Five charged spinless bosons on a sphere around a monopole

Five charged spinless bosons move on a continuous sphere of radius R = 1 bohr, pierced evenly by two flux quanta (all Landau levels, no Zeeman term). In units of R and ħ²/mR², and with kinetic momenta π, H = Σ½πᵢ² + ΣV over ten pairs, with V = 1/r along the chord r. E is the lowest level with L = 5.

Bounds are rounded outwards (lower ones down, upper ones up); a tiny safety margin can shift even round values. Gaps come from the printed numbers.

Shells l = 1, 2, 3, 4, … have energies 0.5, 2.5, 5.5, 9.5, … This symmetry first occurs in the configuration (1)⁵, and has 1, 1, 3, 2, 3, 6, 4, … multiplets at kinetic energies 2.5, 4.5, 6.5, 7.5, 8.5, 9.5, 10.5, … So r ≤ 2 gives E ≥ 2.5 + 10 × 0.5 = 7.5.

In Legendre polynomials 1/r = ΣPₖ and r = 4/3 − (4/5)P₁ − (4/21)P₂ − (4/45)P₃ − … By exchange symmetry and angular momentum J, that state and the first of some other symmetries have these numbers of pairs.
pair | J | ⟨1/r⟩ = ⟨P₀⟩ + ⟨P₁⟩ + … | ⟨r⟩ | L = 5 | L = 3 | L = 1 | L = 6
(1)², symmetric | 0 | 1 − 1/2 + 1/10 = 3/5 | 12/7 | 0 | 3 | 14/3 | 0
(1)², symmetric | 2 | 1 + 1/4 + 1/100 = 63/50 | 198/175 | 10 | 7 | 16/3 | 6
(1)(2), symmetric | 3 | 1 + 7/15 + 3/35 + 1/245 = 1144/735 | 416/441 | 0 | 0 | 0 | 4
For L = 5, first order is 2.5 + 1 × (12.6000), so E ≤ 15.101. Bazley's V ≥ Π(ΠV⁻¹Π)⁻¹Π, with Π projecting on this configuration, puts 1/⟨r⟩ for ⟨1/r⟩, giving 2.5 + 1 × (8.8384) ≈ 11.338, but the untouched levels start at 4.5, so only that much is proved.

Projecting V + c on all products under a kinetic cut leaves the others above cut − 10c. For example 1/(V + 1.1) ≈ 0.520 − 0.160P₁ − 0.0870P₂ − 0.0543P₃ − … Against Rayleigh–Ritz there, relative to the Coulomb shift 10.3:
cut | multiplets | c | lower | upper | gap | time
6.5 | 2 | 0 | 6.500 | 13.446 | 67% | 8 ms
8.5 | 7 | 0 | 8.500 | 13.158 | 45% | 20 ms
10.5 | 16 | 0 | 10.500 | 12.999 | 24% | 60 ms
13.5 | 39 | 0 | 12.235 | 12.919 | 6.6% | 0.13 s
16.5 | 89 | 0.3 | 12.330 | 12.878 | 5.3% | 0.24 s
20.5 | 208 | 0.7 | 12.422 | 12.843 | 4.1% | 0.70 s
24.5 | 443 | 1.1 | 12.483 | 12.822 | 3.3% | 7.6 s (with set-up for all rows)
At the last cut c = 0 would give 12.413. Altogether 12.483 ≤ E ≤ 12.822. In the trial state's main configurations, the projected (and trial) state has weight 0.622 (0.566) in (1)⁵, 0.322 (0.350) in (1)⁴(2), 0.023 (0.029) in (1)³(2)², 0.013 (0.019) in (1)⁴(3) and 0.007 (0.011) in (1)³(2)(3), and its pairs average P₁ ≈ −0.007 (−0.024), P₂ ≈ −0.040 (−0.047) and P₃ ≈ −0.011 (−0.017).

The same method encloses those other symmetries' lowest levels.
symmetry | first in | first order | lowest level | against E
L = 3 | (1)⁵ | 2.5 + 1 × (1.8000 + 8.8200) ≈ 13.120 | [11.48, 11.84] | 0.643 to 1.342 below
L = 1 | (1)⁵ | 2.5 + 1 × (2.8000 + 6.7200) ≈ 12.020 | [11.03, 11.39] | 1.093 to 1.792 below
L = 6 | (1)⁴(2) | 4.5 + 1 × (7.5600 + 6.2259) ≈ 18.286 | [15.20, 15.75] | 2.378 to 3.267 above